Torsional levels of 1-phenyltetrazole

Let φ be the N–N–C–C dihedral angle of 1-phenyltetrazole (SMILES c1ccc(-n2cnnn2)cc1). In cm⁻¹, on 2π-periodic functions,

H = −F d²/dφ² + V, F = 0.537, V = 225 − 200 cos 2φ + 178 cos 4φ + 23 cos 6φ + 4 cos 8φ.

V was fitted to MP2/def2-TZVP energies along a relaxed scan (rms error under 0.5 cm⁻¹ before rounding), and F to the inverse reduced moment of inertia; the rounded numbers define H. Let E₀ < E₁ < … be the levels whose states are even in φ and have period π. Bound the ground level E₀ and the spacings above it, and find what they prove about the shape of 1-phenyltetrazole. All claims are about this model, not about experiment.

Bounds, including derived ones, the tabulated min U and any figure marked "at least" or "at most", are rounded outwards (lower ones down, upper ones up). Percentages come from the printed numbers.

Between 0° and 90°, V peaks at 0° (230.0) and 90° (584.0). The well at 35° has V = 0.960 and V″ = 3118.96, so its harmonic quantum is √(2·0.537·3118.96) = 57.877 and its harmonic ground level 29.899.

For any S(φ), Barta's inequality with exp S gives E₀ ≥ min U, where U = V − 0.537(S″ + S′²). A cosine series S makes U a polynomial in cos 2φ, whose minimum is checked by Sturm's theorem.

S = 4.88 cos 2φ − 3.27 cos 4φ gives U ≈ 153.49 − 120.96 cos 2φ + 175.48 cos 4φ − 45.55 cos 6φ + 49.94 cos 8φ, with the minima 24.89 at 32° and 24.96 at 51°.

S = 2.677 cos 2φ − 2.429 cos 4φ − 0.571 cos 6φ gives a U with the minima 27.67 at 30° and 27.67 at 41°.

S = 5.061 cos 2φ − 4.2015 cos 4φ + 0.1073 cos 6φ − 0.2678 cos 8φ gives a U with the minima 28.633 at 29°, 28.635 at 39° and 28.634 at 59°.

cosines in S | best min U found | distance to the upper bound 29.226151, relative to the zero-point energy 28.3 | time
1 | 0.9 | 100% | 60 ms
2 | 24.8 | 16% | 100 ms
3 | 27.6 | 5.7% | 100 ms
4 | 28.63 | 2.1% | 200 ms
6 | 29.09 | 0.48% | 300 ms
8 | 29.191 | 0.12% | 500 ms
12 | 29.2215 | 0.016% | 900 ms

Excited levels need another argument. Keep cos mφ for even m ≤ M. Within the omitted waves H ≥ 0.537m², and only the first 4 of them couple back, so a finite matrix bounds every level from below. That floor passes E₁ only from m ≈ √(84.28/0.537) = 12.5. The upper ends are Ritz values, and the results after this table use M = 42. Rows that would repeat the one above are left out.

M | E₀ | E₁ | time
6 | [−38, 44] | [3, 185] | 5 ms
12 | [19, 31] | [29, 99] | 6 ms
18 | [29.10, 29.33] | [82.4, 84.8] | 6 ms
24 | [29.2251, 29.2277] | [84.2772, 84.2840] | 9 ms
30 | [29.226148, 29.226156] | [84.279814, 84.279879] | 10 ms
36 | [29.226150, 29.226151] | [84.279828, 84.279829] | 10 ms

In this table Barta's bound with 4 cosines is passed at M = 18. The lowest harmonic level, 29.899, is too high by at least 0.67.

With E₁ in [84.279828, 84.279829], the spacing E₁ − E₀ is 55.053 to 55.054. The same truncation works in the other sectors, where the bounds are subtracted before rounding. Among sin mφ with even m, the lowest level is 4.6205×10⁻⁵ to 4.6207×10⁻⁵ above E₀. Among cos mφ with odd m, the lowest level is at most 3×10⁻¹⁰ above E₀. Among sin mφ with odd m, the lowest level is 4.6205×10⁻⁵ to 4.6207×10⁻⁵ above E₀. E₀ is about 200.8 below the lowest peak, at 0°.

Gaps and ratios use the printed bounds unless stated. Intermediate decimals and uncertified values are each rounded from full precision.